A trapped atom with Weyl spin–orbit coupling

A spin-½ particle in three continuum dimensions has H = ½p² + ½r² + σ·p, with Pauli matrices σ and ħ = m = 1. Enclose E, the lowest level of total angular momentum J = 1/2.

Bounds, including intermediate ones, are rounded outwards (lower ones down, upper ones up). Relative gaps and percentages come from the printed numbers.

The oscillator states (n, ℓ) in this sector have ℓ = 0 or 1, and energy 2n + ℓ + 3/2. The term in σ·p joins (n, 0) to (n, 1), with the squared element (n + 3/2), and (n, 1) to (n + 1, 0), with (n + 1). The sector is a chain with energies aᵢ and bonds bᵢ from i to i + 1:
i | n, ℓ | aᵢ | bᵢ²
0 | 0, 0 | 1.5 | 1.5
1 | 0, 1 | 2.5 | 1
2 | 1, 0 | 3.5 | 2.5
3 | 1, 1 | 4.5 | 2
4 | 2, 0 | 5.5 | 3.5
5 | 2, 1 | 6.5 | 3
6 | 3, 0 | 7.5 | 4.5
7 | 3, 1 | 8.5 | 4
8 | 4, 0 | 9.5 | 5.5
9 | 4, 1 | 10.5 | 5

Since H = ½(p + σ)² + ½r² − 1.5, the diamagnetic inequality gives H ≥ 1.5 − 1.5 = 0.

Cutting the chain gives upper bounds. For lower bounds, Cauchy–Schwarz trades each bond b of the tail for shifts −w and −b²/w of its two sites. If the tail then stays above ε, there are at most as many levels below ε as negative pivots dᵢ = aᵢ − ε − bᵢ²/dᵢ₊₁.

Keep 4 sites, with w alternating between 0.5 and 0.64 from b₃ on. Site 4 becomes 5.5 − 0.64 − 2/0.5 ≥ 0.8600, and site 5 becomes 6.5 − 0.5 − 3.5/0.64 ≥ 0.5312. Every two sites these rise by 0 and 0.44. At ε = 0.5225:
  d₃ = 3.9775 − 0.5 ≈ 3.4775
  d₂ = 2.9775 − 2.5/3.4775 ≈ 2.2586
  d₁ = 1.9775 − 1/2.2586 ≈ 1.53475
  d₀ = 0.9775 − 1.5/1.53475 ≈ 0.00014
With no negative pivots, E ≥ 0.5225. The plain cut at ε = 0.5287 has
  d₃ = 3.9713
  d₂ = 2.9713 − 2.5/3.9713 ≈ 2.341783
  d₁ = 1.9713 − 1/2.341783 ≈ 1.544275
  d₀ = 0.9713 − 1.5/1.544275 ≈ −0.000030
With one negative pivot, E ≤ 0.5287.

Keep 8 sites, with w alternating between 0.5 and 0.59 from b₇ on. Site 8 becomes 9.5 − 0.59 − 4/0.5 ≥ 0.91000000, and site 9 becomes 10.5 − 0.5 − 5.5/0.59 ≥ 0.67796610. Every two sites these rise by 0 and 0.31. At ε = 0.52313775:
  d₇ = 7.97686225 − 0.5 ≈ 7.47686225
  d₆ = 6.97686225 − 4.5/7.47686225 ≈ 6.3750055019
  d₅ = 5.97686225 − 3/6.3750055019 ≈ 5.50627442084
  d₄ = 4.97686225 − 3.5/5.50627442084 ≈ 4.34122375244
  d₃ = 3.97686225 − 2/4.34122375244 ≈ 3.51616266066
  d₂ = 2.97686225 − 2.5/3.51616266066 ≈ 2.2658598757
  d₁ = 1.97686225 − 1/2.2658598757 ≈ 1.5355286924
  d₀ = 0.97686225 − 1.5/1.5355286924 ≈ 0.0000000087
With no negative pivots, E ≥ 0.52313775. The plain cut at ε = 0.52313823 has
  d₇ = 7.97686177
  d₆ = 6.97686177 − 4.5/7.9769 ≈ 6.41273
  d₅ = 5.97686177 − 3/6.41273 ≈ 5.5090423
  d₄ = 4.97686177 − 3.5/5.5090423 ≈ 4.34154263
  d₃ = 3.97686177 − 2/4.34154263 ≈ 3.51619602
  d₂ = 2.97686177 − 2.5/3.51619602 ≈ 2.265866141
  d₁ = 1.97686177 − 1/2.265866141 ≈ 1.5355294327
  d₀ = 0.97686177 − 1.5/1.5355294327 ≈ −0.00000000032
With one negative pivot, E ≤ 0.52313823.

In exact arithmetic, with gaps relative to the oscillator energy 1:
sites | first w | lower | upper | relative gap | seconds
1 | 1 | 0.4 | 1.6 | 1.2 | 0.03
2 | 0.5 | 0.49 | 0.68 | 0.19 | 0.04
3 | 0.72 | 0.522 | 0.562 | 0.040 | 0.04
4 | 0.5 | 0.5225 | 0.5287 | 0.0062 | 0.03
5 | 0.64 | 0.52313 | 0.52395 | 8.2e-4 | 0.04
6 | 0.5 | 0.523132 | 0.523212 | 8.0e-5 | 0.04
8 | 0.5 | 0.52313775 | 0.52313823 | 4.8e-7 | 0.03
10 | 0.5 | 0.5231377788 | 0.5231377806 | 1.8e-9 | 0.03

The eigenstate's weights on sites 0 to 7 are about 0.5592, 0.3558, 0.0693, 0.0140, 0.0015, 1.7e-4, 1.3e-5 and 1.0e-6 (uncertified). Second-order perturbation theory from site 0 gives 1.5 − 1.5/1 ≈ 0.000, which is below the best lower bound by 52% of 1.

The lowest level at four values of J:
J | without σ·p | lower | upper
1/2 | 1.5 | 0.52313 | 0.52314
3/2 | 2.5 | 1.18471 | 1.18472
5/2 | 3.5 | 1.90621 | 1.90623
7/2 | 4.5 | 2.66368 | 2.66369
Of these, J = 1/2 is the lowest.